Bottom of the lowest band, from local energies, in a tetragonal lattice with space group P4₂

A particle in the infinite continuum has H = −∇² + V, where

V = −0.1 C₁ − 0.1 C₂ + 0.1 C₃ − 0.2 C₄
C₁ = cos x + cos y
C₂ = cos x cos z − cos y cos z
C₃ = cos x sin z − cos y sin z
C₄ = sin x sin y sin z

The coordinates are the phases bᵢ·r of the cell's reciprocal basis, so ∇² = ∂x² + ∂y² + 0.75∂z², with energies in units of ħ²b₁²/2m. Reciprocal vectors G = (h, j, l) have integer entries, and |G|² = h² + j² + 0.75l². Bound the least energy E₀, which is measured from V's mean.

Bounds are rounded outwards (lower ones down, upper ones up). Percentages come from the printed numbers.

Term by term V ≥ −(0.1×2 + 0.1×2 + 0.1×2 + 0.2×1) = −0.8, and subdividing the cell proves V ≥ v = −0.301. To improve on E₀ ≥ −0.301, write H = (∇ + ∇S)†·(∇ + ∇S) + ε, with S real and periodic. Here ε = V + ∇²S − |∇S|² is the local energy of exp(−S). The first term is nonnegative and annihilates exp(−S), so min ε ≤ E₀ ≤ max ε (Barta).

Build S from C₁, C₂, C₃ and C₄. Each symmetrized wave C below has −∇²C = tC, so its coefficient in ∇Cᵢ·∇Cⱼ is that in CᵢCⱼ times (tᵢ + tⱼ − t)/2.

wave | t | size at most
C₁ | 1 | 2
C₂ | 1.75 | 2
C₃ | 1.75 | 2
C₄ | 2.75 | 1
C₅ = cos x cos y | 2 | 1
C₆ = cos 2z | 3 | 1
C₇ = sin 2z | 3 | 1
C₈ = cos 2x + cos 2y | 4 | 2
C₉ = cos 2x cos z − cos 2y cos z | 4.75 | 2
C₁₀ = cos 2x sin z − cos 2y sin z | 4.75 | 2
C₁₁ = cos(2x + y) + cos(x − 2y) | 5 | 2
C₁₂ = cos(2x − y) + cos(x + 2y) | 5 | 2
C₁₃ = cos x cos y cos 2z | 5 | 1
C₁₄ = cos x cos y sin 2z | 5 | 1
C₁₅ = cos(2x + y) sin z − cos(x − 2y) sin z | 5.75 | 2
C₁₆ = cos(2x − y) sin z − cos(x + 2y) sin z | 5.75 | 2
C₁₇ = cos 2x cos 2z + cos 2y cos 2z | 7 | 2
C₁₈ = cos 2x sin 2z + cos 2y sin 2z | 7 | 2
C₁₉ = cos 2x cos 2y | 8 | 1
C₂₀ = cos(2x + y) cos 2z + cos(x − 2y) cos 2z | 8 | 2
C₂₁ = cos(2x + y) sin 2z + cos(x − 2y) sin 2z | 8 | 2
C₂₂ = cos(2x − y) cos 2z + cos(x + 2y) cos 2z | 8 | 2
C₂₃ = cos(2x − y) sin 2z + cos(x + 2y) sin 2z | 8 | 2
C₂₄ = cos 2x cos 2y cos 2z | 11 | 1

C₁² = 1 + 2 C₅ + (1/2) C₈, so |∇C₁|² = 1 − (1/2) C₈
C₁C₂ = (1/2) C₉, so ∇C₁·∇C₂ = −(1/2) C₉
C₁C₃ = (1/2) C₁₀, so ∇C₁·∇C₃ = −(1/2) C₁₀
C₁C₄ = −(1/4) C₁₅ + (1/4) C₁₆, so ∇C₁·∇C₄ = (1/4) C₁₅ − (1/4) C₁₆
C₂² = 1/2 − C₅ + (1/2) C₆ + (1/4) C₈ − C₁₃ + (1/4) C₁₇, so |∇C₂|² = 7/8 − (3/4) C₅ + (1/8) C₆ − (1/16) C₈ + (3/4) C₁₃ − (7/16) C₁₇
C₂C₃ = (1/2) C₇ − C₁₄ + (1/4) C₁₈, so ∇C₂·∇C₃ = (1/8) C₇ + (3/4) C₁₄ − (7/16) C₁₈
C₂C₄ = −(1/8) C₂₁ + (1/8) C₂₃, so ∇C₂·∇C₄ = (7/32) C₂₁ − (7/32) C₂₃
C₃² = 1/2 − C₅ − (1/2) C₆ + (1/4) C₈ + C₁₃ − (1/4) C₁₇, so |∇C₃|² = 7/8 − (3/4) C₅ − (1/8) C₆ − (1/16) C₈ − (3/4) C₁₃ + (7/16) C₁₇
C₃C₄ = −(1/8) C₁₁ + (1/8) C₁₂ + (1/8) C₂₀ − (1/8) C₂₂, so ∇C₃·∇C₄ = (1/32) C₁₁ − (1/32) C₁₂ − (7/32) C₂₀ + (7/32) C₂₂
C₄² = 1/8 − (1/8) C₆ − (1/8) C₈ + (1/8) C₁₇ + (1/8) C₁₉ − (1/8) C₂₄, so |∇C₄|² = 11/32 − (5/32) C₆ − (3/32) C₈ − (3/32) C₁₇ − (5/32) C₁₉ + (11/32) C₂₄

For S = s₁C₁ + s₂C₂ + s₃C₃ + s₄C₄, ε has mean −s₁² − 0.875 s₂² − 0.875 s₃² − 0.34375 s₄², and its terms include C₁ times −0.1 − s₁, C₂ times −0.1 − 1.75 s₂, C₃ times 0.1 − 1.75 s₃ and C₄ times −0.2 − 2.75 s₄.

The coefficients −0.1, −2/35, 2/35 and −4/55 would make ∇²S cancel V. Tuned for a term-by-term estimate, S = −0.1 C₁ − 0.057 C₂ + 0.057 C₃ − 0.073 C₄ gives
ε = −0.01751759375 − 0.00025 C₂ + 0.00025 C₃ + 0.00075 C₄ + 0.0048735 C₅ + 0.00083265625 C₆ + 0.00081225 C₇ + 0.00590571875 C₈ + 0.0057 C₉ − 0.0057 C₁₀ + 0.0002600625 C₁₁ − 0.0002600625 C₁₂ + 0.0048735 C₁₄ − 0.00365 C₁₅ + 0.00365 C₁₆ + 0.00049959375 C₁₇ − 0.002842875 C₁₈ + 0.00083265625 C₁₉ − 0.0018204375 C₂₀ − 0.0018204375 C₂₁ + 0.0018204375 C₂₂ + 0.0018204375 C₂₃ − 0.00183184375 C₂₄.
The waves add up to at most 0.08731 in size, so E₀ ≥ −0.1049.

Tuned for the true minimum, S = −0.091 C₁ − 0.053 C₂ + 0.055 C₃ − 0.07 C₄ gives
ε = −0.015070125 − 0.009 C₁ − 0.00725 C₂ + 0.00375 C₃ − 0.0075 C₄ + 0.0043755 C₅ + 0.000792625 C₆ + 0.00072875 C₇ + 0.0049645 C₈ + 0.004823 C₉ − 0.005005 C₁₀ + 0.000240625 C₁₁ − 0.000240625 C₁₂ + 0.000162 C₁₃ + 0.0043725 C₁₄ − 0.003185 C₁₅ + 0.003185 C₁₆ + 0.000364875 C₁₇ − 0.002550625 C₁₈ + 0.000765625 C₁₉ − 0.001684375 C₂₀ − 0.001623125 C₂₁ + 0.001684375 C₂₂ + 0.001623125 C₂₃ − 0.001684375 C₂₄.
At (0, π/2, π/2), ε ≈ −0.0336, and subdivision proves −0.0355 ≤ ε ≤ 0.019 everywhere.

Since min ε is concave in S, it can be maximized numerically, and then proved by subdivision. The listed waves join S in order of their terms' sizes in the last ε above. The shortfall is measured from the upper end of −0.0173460 ≤ E₀ ≤ −0.0173459, which Ritz's method and a Schur complement give in 505 fully symmetric functions (the ground state is positive, so it has that symmetry).

waves in S | rounded coefficients of C₁, C₂, C₃, C₄ | E₀ ≥ | relative shortfall | time
C₁, C₂, C₃ and C₄ | −0.092, −0.052, 0.055, −0.070 | −0.0353 | 104% | 0.2 s
+ C₈, C₁₀ | −0.095, −0.055, 0.055, −0.071 | −0.0291 | 68% | 0.5 s
+ C₉, C₁₅, C₁₆ | −0.095, −0.056, 0.055, −0.071 | −0.0286 | 65% | 0.4 s
+ C₅, C₁₄, C₁₈, C₂₀, C₂₂ | −0.099, −0.056, 0.056, −0.072 | −0.0231 | 33% | 0.7 s
+ C₆, C₇, C₁₁, C₁₂, C₁₃, C₁₇, C₁₉, C₂₁, C₂₃, C₂₄ | −0.099, −0.057, 0.057, −0.073 | −0.0185 | 6.7% | 0.8 s
+ 24 more from the previous row's ε | −0.099, −0.057, 0.057, −0.073 | −0.01768 | 1.9% | 1.7 s

Second-order perturbation theory gives −0.1²×1/1 − 0.1²×(1/2)/1.75 − 0.1²×(1/2)/1.75 − 0.2²×(1/8)/2.75 ≈ −0.01753, which is provably too low, by about 1.1% of |E₀|.

Scale V by λ, and compare the first row's bound and relative shortfall with those of the Schur complement on the 7 functions of least t, which lowers λV among the rest to a floor proved afresh for each λ. Barta's bounds use the unrounded coefficients.

λ | E₀ at most | floor of λV | rounded coefficients in S | Barta | Schur
0.25 | −0.0010950341 | −0.0751 | −0.025, −0.014, 0.014, −0.018 | −0.00237 (116%) | −0.0010950372 (0.00028%)
1 | −0.0173459 | −0.301 | −0.092, −0.052, 0.055, −0.070 | −0.0353 (104%) | −0.0173491 (0.018%)
4 | −0.2445 | −1.21 | −0.25, −0.16, 0.18, −0.24 | −0.378 (55%) | −0.2471 (1.1%)
16 | −2.15 | −4.81 | −0.50, −0.40, 0.47, −0.68 | −2.64 (23%) | −2.89 (34%)

Barta's bound is the higher only at λ = 16.